Whole electrons as constraints: SiP as its bond stretches, (9e, 8o)

The bond length is set to r = 1.98, 4, 5 and 6.3 Å. At each point H is the Coulomb Hamiltonian of 9 electrons in the 8 active orbitals of a ²B₁ CASSCF/def2-SVP solution, with 10 inner orbitals (6 a₁, 2 b₁, 2 b₂) kept full. The orbitals are instead those of ²A₁ at 1.98 Å. This finite model is defined by its integrals in double precision, and its lower bounds say nothing about the continuum.

The active orbitals are rotated to diagonalize their Löwdin population on one side of the bond, A (Si), assigned to A if that exceeds ½, and made natural within each side. At 6.3 Å, A has orbitals 1, 2, 3 and 4 of these (C2v labels):
1 (a₁): Si 3sσ
2 (b₂): Si 3pπ
3 (a₁): Si 3pσ
4 (b₁): Si 3pπ
5 (a₁): P 3sσ
6 (a₁): P 3pσ
7 (b₁): P 3pπ
8 (b₂): P 3pπ

E(r) is H's lowest doublet eigenvalue, in millihartree (mEh) from −629.465 hartree, and the stretching energy is E(6.3 Å) − E(1.98 Å). Do the density-matrix lower bounds share out fractions of an electron, and what does it buy to forbid that?

Energy bounds are rounded outwards (lower ones down, upper ones up). The gaps and percentages that follow come from the printed numbers, and are rounded up where marked ≤.

⟨H⟩ is linear in the one- and two-electron density matrices (the moments), so its minimum under conditions that every state obeys is a lower bound, here certified in interval arithmetic. The minimizing moments are called the optimum. With annihilators a, occupations n = a†a and their total N, ⟨B†B⟩ ≥ 0 for any linear combination B of monomials aa (D), a†a† (Q) or a†a (G). For aaa (T1) or a†aa (T2), the three-electron terms cancel in ⟨B†B + BB†⟩ ≥ 0. With S_z = S = 1/2, the sum rules are ⟨X(N↑ − 5)⟩ = ⟨X(N↓ − 4)⟩ = ⟨XS₊⟩ = 0 for X = 1 or a†a.

A count K, meaning a sum of occupations with integer coefficients, has integer eigenvalues, so ⟨(K − j)(K − j − 1)⟩ ≥ 0 for every whole j. This cut is linear in the moments. It says that if ⟨K⟩ has the fractional part f, then K's variance is at least f(1 − f), where G only asks for 0.

Full CI gives a numerically exact trial state Ψ, and a stretching energy of 104.223 mEh. Each lower bound below is followed by its gap to the trial energy, as a share of that. N_A counts the active electrons on A, and is listed by its mean and variance (rounded and uncertified).
r | E ≤ | N_A in Ψ | E ≥ by DQG | its N_A | E ≥ by DQG+T1+T2 | its N_A
1.98 Å | 0.376 | 3.947, 0.744 | −21.7 (21%) | 3.961, 0.645 | −0.790 (1.1%) | 3.949, 0.732
4 Å | 101.494 | 3.991, 0.036 | 94.42 (6.8%) | 3.978, 0.041 | 101.333 (0.15%) | 3.989, 0.037
5 Å | 104.155 | 3.999, 0.003 | 99.29 (4.7%) | 3.997, 0.004 | 104.144 (0.011%) | 3.999, 0.003
6.3 Å | 104.599 | 4.000, 0.000 | 100.01 (4.4%) | 4.000, 0.000 | 104.598 (≤ 0.00096%) | 4.000, 0.000
At 6.3 Å neither optimum clearly breaks the cut for N_A, but other counts can still be too sharp.

At 6.3 Å, Ψ has the leading weights |21102111⟩ 0.9788, |01122111⟩ 0.0187, |11022111⟩ 0.0025 (digits are occupations), and the mean occupations 1.96, 1.00, 1.00, 0.04, 2.00, 1.00, 1.00, 1.00. The DQG optimum has 1.93, 1.00, 1.00, 0.07, 2.00, 1.00, 1.00, 1.00. A search over coefficients 0 and ±1 now adds, at first one at a time, cuts that are violated by over 0.001 (n with no arrow counts both spins). Each line describes the optimum under the cuts above it, only the first few are shown, and a sum marked ≈ was taken before rounding. From DQG, each line's cut is the best of up to six tried.

From DQG, where E ≥ 100.01:
K = n₁↓ + n₂↑ + n₄↓ − n₁↑ − n₄↑ has the mean 0.965 + 0.355 + 0.036 − 0.965 − 0.037 ≈ 0.353 and, from its terms' variances and covariances, the variance 0.034 + 0.229 + 0.035 + 0.034 + 0.036 + 2(−0.009 − 0.033 − 0.032 + 0.034 − 0.006 + 0.001 − 0.016 + 0.033 − 0.034 − 0.033) ≈ 0.176, below 0.353×0.647 = 0.228 (in Ψ, 0.334 and 0.224). Imposing ⟨K(K − 1)⟩ ≥ 0 gives E ≥ 100.02, with 0.2% of the gap closed.
K = n₁↓ + n₂ + n₄↓ − n₁↑ − n₃↓ − n₄↑ has the mean 0.354 and the variance 0.184, below 0.354×0.646 = 0.229 (in Ψ, 0.336 and 0.226). Imposing ⟨K(K − 1)⟩ ≥ 0 gives E ≥ 100.04, with 0.7% of the gap closed so far.
K = n₁↓ + n₂↑ + n₈ − n₁↑ − n₆ has the mean 0.355 and the variance 0.209, below 0.355×0.645 = 0.229 (in Ψ, 0.334 and 0.224). Imposing ⟨K(K − 1)⟩ ≥ 0 gains next to nothing.
K = n₁↓ + n₃↑ + n₈ − n₁↑ − n₂ has the mean 0.355 and the variance 0.205, below 0.355×0.645 = 0.229 (in Ψ, 0.333 and 0.224). Imposing ⟨K(K − 1)⟩ ≥ 0 gives E ≥ 100.05, with 0.9% of the gap closed so far.

At 4 Å, the orbitals are 1 [Si 3sσ, a₁], 2 [Si 3pπ, b₂], 3 [Si 3pσ, a₁], 4 [Si 3pπ, b₁], 5 [P 3sσ, a₁], 6 [P 3pσ, a₁], 7 [P 3pπ, b₂] and 8 [P 3pπ, b₁], with the first 4 on A. Ψ has the leading weights |21102111⟩ 0.942, |21002211⟩ 0.021, |01122111⟩ 0.018, |21202011⟩ 0.012, and the mean occupations 1.96, 1.00, 0.99, 0.04, 2.00, 1.01, 1.00, 1.00. The DQG optimum has 1.92, 1.00, 0.98, 0.08, 2.00, 1.02, 1.00, 1.00.

From DQG, where E ≥ 94.42:
K = n₁↑ + n₂↓ + n₄↑ + n₈ has the mean 0.963 + 0.624 + 0.040 + 1.001 ≈ 2.628 and, from its terms' variances and covariances, the variance 0.036 + 0.235 + 0.038 + 0.003 + 2(0.000 − 0.034 + 0.005 − 0.016 − 0.004 − 0.006) ≈ 0.200, below 0.628×0.372 = 0.234 (in Ψ, 2.667 and 0.224). Imposing ⟨(K − 2)(K − 3)⟩ ≥ 0 gains next to nothing.
K = n₁↓ + n₃↑ + n₄↓ has the mean 1.341 and the variance 0.200, below 0.341×0.659 = 0.225 (in Ψ, 1.337 and 0.224). Imposing ⟨(K − 1)(K − 2)⟩ ≥ 0 gives E ≥ 94.45, with 0.4% of the gap closed so far.
K = n₁↑ + n₃ + n₆ − n₂ − n₇↓ − n₈ has the mean 0.736 and the variance 0.165, below 0.736×0.264 = 0.194 (in Ψ, 0.766 and 0.196). Imposing ⟨K(K − 1)⟩ ≥ 0 gains next to nothing.
K = n₁↓ + n₃↑ − n₁↑ has the mean 0.342 and the variance 0.210, below 0.342×0.658 = 0.225 (in Ψ, 0.337 and 0.227). Imposing ⟨K(K − 1)⟩ ≥ 0 gives E ≥ 94.54, with 1.7% of the gap closed so far.
K = n₁↓ + n₂↑ − n₁↑ has the mean 0.368 and the variance 0.210, below 0.368×0.632 = 0.233 (in Ψ, 0.334 and 0.225). Imposing ⟨K(K − 1)⟩ ≥ 0 gives E ≥ 94.57, with 2.1% of the gap closed so far.

The lower bounds after up to 108 such cuts each (at most 12 a round), with the share of each gap that the cut for N_A alone closes, and that all of them close (– if the search found none violated by over 0.001 at the start, or there was no gap):
r | DQG and cuts | N_A alone | all cuts | DQG+T1+T2 and cuts | N_A alone | all cuts
1.98 Å | −21.5 (21%) | – | 0.9% | −0.790 (1.1%) | – | –
4 Å | 94.58 (6.6%) | – | 2.3% | 101.333 (0.15%) | – | –
5 Å | 99.42 (4.5%) | – | 2.7% | 104.144 (0.011%) | – | –
6.3 Å | 100.13 (4.3%) | – | 2.6% | 104.598 (≤ 0.00096%) | – | –

At 6.3 Å, DQG with cuts (57 s, the whole search included) is still looser than DQG+T1+T2 without (17 s). In this orbital space the stretching energy is at least 100.01 − 0.376 = 99.634 mEh by DQG, and at least 104.598 − 0.376 = 104.222 by DQG+T1+T2.